Free energy of a spin-3/2 Heisenberg cluster of five sites

Quantum spins a, b, c, d, e of size 3/2 have H = ΣJ S·S′ = a·b + a·d + a·e + b·d + b·e + c·d + c·e + d·e. With ħ and Boltzmann's constant 1, bound F = −T ln Z at T = 5.

Bounds are rounded outwards (lower ones down, upper ones up), and the gaps between them come from the printed numbers.

There are 4⁵ = 1024 states. With X = S(S + 1) = 15/4, the means mₙ of Hⁿ over them are m₁ = 0, m₂ = ΣJ²XX′/3 = (8×(15/4)²)/3 = 75/2 and, with five triangles, abd, abe, ade, bde and cde, m₃ = (2/3)ΣΠ(JX) − ΣJ³XX′/6 = (2/3)(5×3375/64) − (225/2)/6 = 5025/32. Exact integer traces give the next ones as 142305/32, 5781225/128, 114445485/128, 6515783715/512.

Adding angular momenta, (a·b + a·e + b·e) ≥ −21/4, d·(a + b) ≥ −6 and (c·d + c·e + d·e) ≥ −21/4, so H ≥ −33/2. Parallel spins give the ceiling 18.

Z/1024 is the mean over the spectrum of φ(x) = exp(−(1/5)x), whose derivatives alternate in sign. A Gauss, Radau or Lobatto rule replaces the spectrum by a few weighted nodes with the same first K moments. It fixes none, one or both of those two ends as nodes, and the others are the roots of an orthogonal polynomial. By Hermite's remainder it overestimates Z if it has a node at −33/2, and otherwise underestimates it.
K = 2: Radau gives (50/413) φ(−33/2) + (363/413) φ(25/11) ≈ 3.2824 + 0.5579, so F ≥ −41.386.
   Radau gives (216/241) φ(−25/12) + (25/241) φ(18) ≈ 1.3595 + 0.0028, so F ≤ −36.203.
K = 3: Lobatto gives 0.05488768 φ(−33/2) + 0.87590 φ(−0.38837) + 0.06921 φ(18) ≈ 1.4881 + 0.9466 + 0.0019, so F ≥ −39.111.
   Gauss, from the roots of 16x² − 67x − 600, gives 0.66176 φ(−4.3780) + 0.3382 φ(8.566) ≈ 1.5884 + 0.0610, so F ≤ −37.159.
K = 4: Radau, from the roots of 37040x² − 282936x − 1098475, gives 0.021277 φ(−33/2) + 0.74396 φ(−2.8323) + 0.23476 φ(10.47) ≈ 0.5769 + 1.3109 + 0.0289, so F ≥ −37.911.
   Radau, from the roots of 180160x² + 221744x − 4722325, gives 0.48637 φ(−5.7720) + 0.4783 φ(4.541) + 0.03528 φ(18) ≈ 1.5428 + 0.1929 + 0.0010, so F ≤ −37.417.
K = 5: Lobatto, from the roots of x² − 1.573x − 27.30, gives 0.0091526 φ(−33/2) + 0.5873 φ(−4.497) + 0.37474 φ(6.070) + 0.028764 φ(18) ≈ 0.248 + 1.444 + 0.111 + 0.001, so F ≥ −37.608.
   Gauss, from the roots of x³ − 8.667x² − 82.29x + 168.0, gives 0.3473 φ(−6.870) + 0.5504 φ(1.777) + 0.1023 φ(13.76) ≈ 1.3722 + 0.3858 + 0.0065, so F ≤ −37.496.
K = 6: Radau, from the roots of x³ − 12.57x² − 52.48x + 283.7, gives 0.004526 φ(−33/2) + 0.4596 φ(−5.642) + 0.4616 φ(3.393) + 0.07432 φ(14.82) ≈ 0.123 + 1.420 + 0.234 + 0.004, so F ≥ −37.544.
   Radau, from the roots of x³ − 0.2220x² − 71.90x − 53.38, gives 0.2225 φ(−7.964) + 0.5546 φ(−0.7500) + 0.2013 φ(8.936) + 0.02160 φ(18) ≈ 1.094 + 0.644 + 0.034 + 0.001, so F ≤ −37.520.

Twenty traces took 0.5 s. Gaps are relative to −T ln 1024 − F, which is 2.87 at the last row's midpoint.
K | F ≥ | F ≤ | gap
6 | −37.544 | −37.520 | 0.84%
7 | −37.5278 | −37.5240 | 0.13%
8 | −37.52578 | −37.52508 | 0.024%
9 | −37.525299 | −37.525210 | 0.0031%
10 | −37.525252 | −37.525237 | 0.00052%
11 | −37.5252420 | −37.5252405 | 5.2×10⁻⁵%
For the lower bound at K = 6, the bond-by-bond floor −30 gives −37.596, and the floor −12.01 from a certified diagonalization gives −37.534.

The susceptibility has χT = tr M²e^(−H/T)/Z, with M = ΣSᶻ. The same rules bound that trace, on the spectrum weighted by M², and it is divided by the opposite bound on Z. The mean of M² over all states is ΣX/3 = 25/4, that of M²H is (2/9)ΣJXX′ = 25, and higher powers of H give 5925/16, 533105/128, 8270175/128, 493262585/512. With K = 12:
T | F ≥ | F ≤ | χT ≥ | χT ≤
20 | −139.504 | −139.503 | 5.160 | 5.161
10 | −70.946 | −70.945 | 4.344 | 4.345
5 | −37.526 | −37.525 | 3.263 | 3.264
5/2 | −21.967 | −21.966 | 2.173 | 2.175
5/4 | −15.55 | −15.46 | 1.28 | 1.53